Order of two Bloch levels at Γ in a rectangular lattice with plane group pm

A particle in the infinite continuum has H = −∇² + V, with

V = −0.4 C₁ − 0.3 C₂ + 0.4 C₃
C₁ = cos x
C₂ = sin y
C₃ = cos x cos y

The coordinates are the phases bᵢ·r of the cell's reciprocal basis, so ∇² = ∂x² + 2∂y², with energies in units of ħ²b₁²/2m. Reciprocal vectors G = (h, j) have integer entries, and |G|² = h² + 2j².

At Bloch vector k = (0, 0), sector A is odd under (x, y) → (−x, y). Sector B is even under (−x, y). Bound their lowest levels, E_A and E_B, and Δ = E_B − E_A.

Bounds are rounded outwards (lower ones down, upper ones up). Percentages, and bounds on Δ for this V, come from the printed numbers.

Term by term V ≥ −(0.4×1 + 0.3×1 + 0.4×1) = −1.1, and subdividing the cell proves V ≥ v = −0.901.

Sector A has symmetrized waves of kinetic energy 1, 3, 3, …, of which seven are needed.

function | kinetic energy t | mean square
f₁ = sin x | 1 | 1/2
f₂ = sin x sin y | 3 | 1/4
f₃ = sin 2x | 4 | 1/2
f₄ = sin 2x sin y | 6 | 1/4
f₅ = sin 2x cos y | 6 | 1/4
f₆ = sin x cos 2y | 9 | 1/4
f₇ = sin 2x sin 2y | 12 | 1/4

C₁f₁ = (1/2) f₃
C₂f₁ = f₂
C₃f₁ = (1/2) f₅
Vf₁ = −0.3 f₂ − 0.2 f₃ + 0.2 f₅
C₁f₂ = (1/2) f₄
C₂f₂ = (1/2) f₁ − (1/2) f₆
C₃f₂ = (1/4) f₇
Vf₂ = −0.15 f₁ − 0.2 f₄ + 0.15 f₆ + 0.1 f₇

So f₁ has energy θ = 1, and squared couplings (after normalization) w₂ = 0.3²/2 = 0.045, w₃ = 0.2² = 0.04 and w₅ = 0.2²/2 = 0.02. Orthogonal to f₁ and f₂, H ≥ t + v ≥ 3 − 0.901 = 2.099. So E = 0.9543 is a lower bound if the Schur complement of H − E on f₁ and f₂ is nonnegative. Each other function lowers that by at most the product of its couplings over t + v − E, which leaves 1/2 × [[a, b], [b, c]], with
a = 0.0457 − 0.04/2.1447 − 0.02/4.1447 ≥ 0.02222
c = 1.02285 − 0.02/4.1447 − 0.01125/7.1447 − 0.005/10.1447 ≥ 1.01595
b = −0.15
As a > 0 and ac ≥ b², E_A ≥ 0.9543. From above, f₁ + u f₂ has energy (1 − 0.3 u + 1.5 u²)/(1 + 0.5 u²), and u = 0.15 gives E_A ≤ 0.9778.

Sector B starts at t = 0, 1, 2, …, of which eight are needed.

function | t | mean square
g₁ = 1 | 0 | 1
g₂ = cos x | 1 | 1/2
g₃ = cos y | 2 | 1/2
g₄ = sin y | 2 | 1/2
g₅ = cos x cos y | 3 | 1/4
g₆ = cos x sin y | 3 | 1/4
g₇ = cos 2x | 4 | 1/2
g₈ = cos 2x cos y | 6 | 1/4

C₁g₁ = g₂
C₂g₁ = g₄
C₃g₁ = g₅
Vg₁ = −0.4 g₂ − 0.3 g₄ + 0.4 g₅
C₁g₂ = (1/2) g₁ + (1/2) g₇
C₂g₂ = g₆
C₃g₂ = (1/2) g₃ + (1/2) g₈
Vg₂ = −0.2 g₁ + 0.2 g₃ − 0.3 g₆ − 0.2 g₇ + 0.2 g₈

Here θ = 0, and w₂ = 0.4²/2 = 0.08, w₄ = 0.3²/2 = 0.045 and w₅ = 0.4²/4 = 0.04. Keeping g₁ and g₂, with E = −0.131 below 2 − 0.901:
a = 0.131 − 0.045/1.23 − 0.04/2.23 ≥ 0.0764
c = 0.5655 − 0.02/1.23 − 0.0225/2.23 − 0.02/3.23 − 0.01/5.23 ≥ 0.531
b = −0.2
As a > 0 and ac ≥ b², E_B ≥ −0.131. From above, g₁ + u g₂ has energy (−0.4 u + 0.5 u²)/(1 + 0.5 u²), and u = 0.37 gives E_B ≤ −0.074.

So far −1.1088 ≤ Δ ≤ −1.0283, which already puts B lower. Now let P project on a sector's n functions of least kinetic energy, listed above or not. Ritz's upper bound ignores the rest. Schur's lower bound keeps the couplings to them, but lowers V to −0.901 among them. Aronszajn's lowers W = V + 0.901 ≥ 0 to WP(PWP)⁻¹PW, and also bounds the second level, which Temple's inequality needs.

sector | n | Ritz (upper) | Schur | Aronszajn | Temple | (upper − best lower)/splitting | time
A | 1 | 1.000 | 0.937 | 0.941 | 0.904 | 5.5% | 7 ms
A | 3 | 0.978 | 0.954 | 0.955 | 0.946 | 2.1% | 7 ms
A | 9 | 0.960398 | 0.960351 | 0.960351 | 0.960171 | 0.0044% | 6 ms
A | 20 | 0.96035492 | 0.96035491 | 0.96035491 | 0.96035482 | 9.3×10⁻⁷% | 3 ms
B | 1 | 0.00 | −0.27 | −0.23 | −0.49 | 21% | 7 ms
B | 4 | −0.095 | −0.119 | −0.117 | −0.143 | 2.1% | 4 ms
B | 9 | −0.112139 | −0.112235 | −0.112233 | −0.112842 | 0.0088% | 4 ms
B | 21 | −0.11222704 | −0.11222708 | −0.11222708 | −0.11222751 | 3.7×10⁻⁶% | 4 ms

Hence −1.07258200 ≤ Δ ≤ −1.07258195, and B is lower. Among all the levels at this k (uncertified), E_A is band 2 and E_B is band 1.

First-order perturbation theory gives Δ = −1. Second order gives 1 − 0.045/2 − 0.04/3 − 0.02/5 ≈ 0.960167 for A, which is provably too low, by about 0.018% of |Δ|. For B it gives 0 − 0.08/1 − 0.045/2 − 0.04/3 ≈ −0.115833, which is provably too low, by about 0.34% of |Δ|.

With λV in place of V, the two unrounded second-order sums predict Δ ≈ −1 − 0.076 λ².

λ | predicted | certified Δ
−1 | −1.08 | [−1.08, −1.07]
0.25 | −1.00 | [−1.01, −1.00]
0.5 | −1.02 | [−1.02, −1.01]
1 | −1.08 | [−1.08, −1.07]
2 | −1.30 | [−1.26, −1.25]
4 | −2.22 | [−1.77, −1.76]